The Hartree–Fock weight in quartet LiC, from energy moments

LiC has a bond of 1.88 Å, with z pointing from Li to C. Ĥ is the Coulomb Hamiltonian of 5 electrons (4 more are frozen) in 8 orbitals: 3σ² 4σ¹ 1π² of Hartree–Fock (ROHF) in cc-pVTZ, and the 4 virtual combinations closest to the ANO-RCC-MB space. Its rounded integrals define a finite-basis problem, not the continuum one. Energies are in mEh, with totals counted from E(ROHF) = −45.194 Eh. The spin-averaged Fock levels are 3σ −608 (81% on C), 4σ −56 (98% on C), 1π −39 (90% on C), 5σ 15 (99% on Li), 2π 126 (90% on Li) and 6σ 244 (80% on Li). Percentages are uncertified weights of orbitals on atoms and, below, of vectors in excitations i → a of the ROHF determinant (only the largest are listed).

ψ is the lowest of 144 ⁴A₂ states (in C₂v), with energy E₀. Bound w = |⟨Φ|ψ⟩|², for the ROHF determinant Φ, from its Lanczos coefficients a_k (diagonal) and b_k, which encode its energy moments, and a sharp floor under the second level. Bounds are rounded outwards. Widths are taken from the printed bounds; other table entries, intermediate steps and diagnostics use unrounded values.

As exceptions, (V/D)², the share of the variance and the share of the slack come from the printed numbers.

The second ⁴A₂ level (84% 4σ → 5σ), rounded down, is β = 122. A verified Cholesky factorization of Ĥ − β plus a rank-one term proves that only ψ lies below it (this step needs the whole matrix, and is not timed below). So w is Φ's whole weight below 122. These are the heaviest excitations in ψ, each with the norm V and mean energy D of its part of ĤΦ, and the first-order weight (V/D)² (all uncertified):
excitation | coupling V | energy D | (V/D)² | weight in ψ
3σ 1π → 2π 6σ | 56 | 970 | 0.0033 | 0.0045
3σ → 6σ | 25 | 658 | 0.0014 | 0.0025
1π → 2π | 0 | – | 0 | 0.0025
1π² → 2π² | 26 | 612 | 0.0018 | 0.0023
3σ 1π → 4σ 2π | 25 | 563 | 0.0020 | 0.0023

Their V² make up 50% of the variance, b₁² = 100.99². With a₁ = 0, Cantelli's inequality gives w ≥ 122²/(122² + 100.99²) ≈ 0.593. Next, a₂ = 923.64, so the Ritz values are 461.82 ∓ √(461.82² + 100.99²) = −10.91 and 934.55. As E₀ is below the first, averaging (Ĥ − 934.55)² in Φ gives w ≤ (100.99² + 934.55²)/945.46² ≈ 0.989 (Gauss). For the other side, the pivots of the Lanczos matrix minus β start from d₁ = −122, with d₂ = 923.64 − 122 + 100.99²/122 = 885.2. Closing the chain with a* = β + b₂²/d₂ = 122 + 420.15²/885.2 = 321.4 makes β an eigenvalue, with the levels −23.4, 122 and 1146.5 (Gauss–Radau) and the lowest eigenvector (1, −0.2321, 0.2827). No spectrum with these moments has less weight below β (Chebyshev–Markov–Stieltjes), so w ≥ 1/(1 + 0.2321² + 0.2827²) ≈ 0.881.

Repeating this for 10 steps (1 ms to find a_k and b_k), the lowest levels also enclose E₀ (Lehmann, Ritz). The last column uses the uncertified w = 0.97660:
k | a_k | b_k | d_k | a* | E₀ ≥ | E₀ ≤ | w ≥ | w ≤ | width/(1 − w)
1 | 0 | 101 | −122 | 38 | −83.7 | 0 | 0.593 | 1 | 17
2 | 924 | 420 | 885 | 321 | −23.5 | −10.9 | 0.881 | 0.989 | 4.6
3 | 1373 | 724 | 1052 | 621 | −16.3 | −12.6 | 0.944 | 0.984 | 1.7
4 | 1848 | 912 | 1227 | 801 | −14.5 | −13.1 | 0.964 | 0.981 | 0.73
5 | 2146 | 1140 | 1345 | 1088 | −13.89 | −13.32 | 0.9711 | 0.9794 | 0.35
6 | 2275 | 918 | 1187 | 832 | −13.66 | −13.42 | 0.9745 | 0.9784 | 0.17
7 | 1538 | 741 | 706 | 899 | −13.60 | −13.49 | 0.9755 | 0.9776 | 0.090
8 | 1462 | 639 | 563 | 848 | −13.574 | −13.531 | 0.97598 | 0.97695 | 0.041
9 | 2235 | 1001 | 1387 | 845 | −13.559 | −13.540 | 0.97630 | 0.97677 | 0.020
10 | 2510 | 1297 | 1665 | 1132 | −13.5519 | −13.5437 | 0.97647 | 0.97671 | 0.010

At k = 3, 82% of the slack is in the lower bound, whose spectrum puts 0.044 at 122. The true second level has 0.00087, and the heaviest excited levels have 0.0035 at 180 (80% 1π → 2π), 0.0063 at 461 (80% 3σ → 6σ) and 0.0018 at 541 (65% 1π² → 2π²), uncertified. Lowering β to 54 or 14 would leave w ≥ 0.858 or 0.529. Knowing E₀ = −13.55 would give Eckart's w ≥ 122/135.55 ≈ 0.900, and Gordon's w ≤ 1/(1 + (13.55/100.99)²) ≈ 0.983, and then [0.963, 0.979] at k = 2, [0.9728, 0.9779] at k = 3 and [0.9752, 0.9773] at k = 4.

Varying Li–C, with new orbitals each time:
Li–C | b₁ | a₂ | b₂ | β | w ≥ (Cantelli) | w at k = 2 | w later | heaviest excitation
1.60 Å | 102 | 954 | 417 | 134 | 0.634 | [0.901, 0.990] | [0.9786, 0.9810] at k = 6 | 0.45% 3σ 1π → 2π 6σ
1.88 Å | 101 | 924 | 420 | 122 | 0.593 | [0.881, 0.989] | [0.9745, 0.9784] at k = 6 | 0.45% 3σ 1π → 2π 6σ
2.20 Å | 100 | 872 | 408 | 99 | 0.496 | [0.839, 0.988] | [0.9687, 0.9730] at k = 7 | 0.40% 3σ 1π → 2π 6σ
2.50 Å | 97 | 815 | 390 | 76 | 0.379 | [0.775, 0.987] | [0.9605, 0.9654] at k = 8 | 0.56% 1π → 2π
3.00 Å | 97 | 737 | 335 | 42 | 0.157 | [0.605, 0.984] | [0.9418, 0.9467] at k = 11 | 0.98% 1π → 2π

So w falls at each step from 1.60 Å to 3.00 Å.